Diamagnetism and the Landau bound combined

(a) A particle in the plane has H = Π² + V, where Π = p − A and ħ = 2m = 1. The field curl A is B = r²/2 + 2, and V = 4r⁴ − 3r². Enclose its lowest energy E₀ over all angular momenta.
(b) As in (a), with B = r²/2 + 4.

Bounds are rounded outwards (lower ones down, upper ones up). Gaps and percentages come from the rounded numbers as printed.

(a) As [Π₁, Π₂] = iB, Π² − B is a square. By the diamagnetic inequality also Π² ≥ div W − W² for any radial field W, with div W = W′ + W/r. Mixing them in shares θ and 1 − θ gives H ≥ U = V + θB + (1 − θ)(div W − W²).

θ = 1 has U = 4r⁴ − 5r²/2 + 2, and
  U − 103/64 = 4r⁴ − 5r²/2 + 25/64 = 4(r² − 5/16)² ≥ 0
so E₀ ≥ 103/64 > 1.609.

θ = 0 with W = 9r²/5 + 3/10 has
  U = 4r⁴ − 3r² + (−81r⁴/25 − 27r²/25 + 27r/5 − 9/100 + 3/(10r)) = 19r⁴/25 − 102r²/25 + 27r/5 − 9/100 + 3/(10r)
  r(U − 17/8) = 19r⁵/25 − 102r³/25 + 27r²/5 − 443r/200 + 3/10 = (r − 1/3)²[(r − 1)²(19r/25 + 77/75) + (r − 19/15)² + 31/450] + 5r²/54 + 11r/1080 ≥ 0
so E₀ ≥ 17/8 = 2.125.

θ = 1/3 with W = 13r²/6 + 1/3 has
  U = 4r⁴ − 3r² + (1/3)(r²/2 + 2) + (2/3)(−169r⁴/36 − 13r²/9 + 13r/2 − 1/9 + 1/(3r)) = 47r⁴/54 − 205r²/54 + 13r/3 + 16/27 + 2/(9r)
  r(U − 20/9) = 47r⁵/54 − 205r³/54 + 13r²/3 − 44r/27 + 2/9 = (r − 1)²[(128/81)(r − 3/8)² + 47r³/54 + 13r²/81] ≥ 0
so E₀ ≥ 20/9 > 2.222.

Upper bound. Take A azimuthal, of size r³/8 + r. Radial states see the potential r⁶/64 + 17r⁴/4 − 2r². Take ψ = (1 + 3r²/2)φ with φ = e^(−15r²/8), so that ψ′/φ = −45r³/8 − 3r/4. Averaging over the normalized φ², ⟨rⁿ⁺²⟩/⟨rⁿ⟩ = 2(n + 2)/15, so ⟨r²⟩ = 4/15, ⟨r⁴⟩ = 32/225, ⟨r⁶⟩ = 128/1125, ⟨r⁸⟩ = 2048/16875 and ⟨r¹⁰⟩ = 8192/50625. Then
  norm = ⟨9r⁴/4 + 3r² + 1⟩ = 8/25 + 4/5 + 1 = 53/25
  kinetic = ⟨2025r⁶/64 + 135r⁴/16 + 9r²/16⟩ = 18/5 + 6/5 + 3/20 = 99/20
  potential = ⟨9r¹⁰/256 + 615r⁸/64 + 529r⁶/64 − 7r⁴/4 − 2r²⟩ = 32/5625 + 1312/1125 + 1058/1125 − 56/225 − 8/15 = 2494/1875
and E₀ ≤ (99/20 + 2494/1875)/(53/25) = 47101/15900 < 2.963.

So 2.222 ≤ E₀ ≤ 2.963, a gap of 26% of ⟨Π²⟩ (2.83). Numerically (uncertified) E₀ ≈ 2.9494. On the same scale the lower bounds 1.609, 2.125 and 2.222 miss it by 47%, 29% and 26%, and the upper by 0.48%.

(b) θ = 1 has U = 4r⁴ − 5r²/2 + 4, and
  U − 18/5 = 4r⁴ − 5r²/2 + 2/5 = 4(r² − 5/16)² + 3/320 ≥ 0
so E₀ ≥ 18/5 = 3.6.

θ = 0 with W = 5r²/3 + 1/3 has
  U = 4r⁴ − 3r² + (−25r⁴/9 − 10r²/9 + 5r − 1/9 + 1/(3r)) = 11r⁴/9 − 37r²/9 + 5r − 1/9 + 1/(3r)
  r(U − 2) = 11r⁵/9 − 37r³/9 + 5r² − 19r/9 + 1/3 = (r − 1/2)²[(r − 2/3)²(11r/9 + 77/27) + 7r/108 + 16/243] + r²/6 + r/48 ≥ 0
so E₀ ≥ 2.

θ = 9/10 with W = 9r²/2 + 1/6 has
  U = 4r⁴ − 3r² + (9/10)(r²/2 + 4) + (1/10)(−81r⁴/4 − 3r²/2 + 27r/2 − 1/36 + 1/(6r)) = 79r⁴/40 − 27r²/10 + 27r/20 + 259/72 + 1/(60r)
  r(U − 11/3) = 79r⁵/40 − 27r³/10 + 27r²/20 − 5r/72 + 1/60 = (r − 2/3)²[(4/135)(r − 9/8)² + 79r³/40 + 703r²/270] + 23r²/432 + 11r/1080 ≥ 0
so E₀ ≥ 11/3 > 3.66.

Upper bound. Take A azimuthal, of size r³/8 + 2r. Radial states see the potential r⁶/64 + 9r⁴/2 + r². The state ψ = e^(−ar²/2) has ⟨rⁿ⁺²⟩/⟨rⁿ⟩ = (n + 2)/(2a), and kinetic energy a. So ⟨H⟩ = a + 3/(32a³) + 9/a² + 1/a, which has a minimum near a = 2.75, and a = 3 gives E₀ ≤ 3 + 1/288 + 1 + 1/3 = 1249/288 < 4.34.

So 3.66 ≤ E₀ ≤ 4.34, a gap of 16% of ⟨Π²⟩ (4.34). Numerically (uncertified) E₀ ≈ 4.259. On the same scale the lower bounds 3.60, 2.00 and 3.66 miss it by 15%, 52% and 14%, and the upper by 1.9%.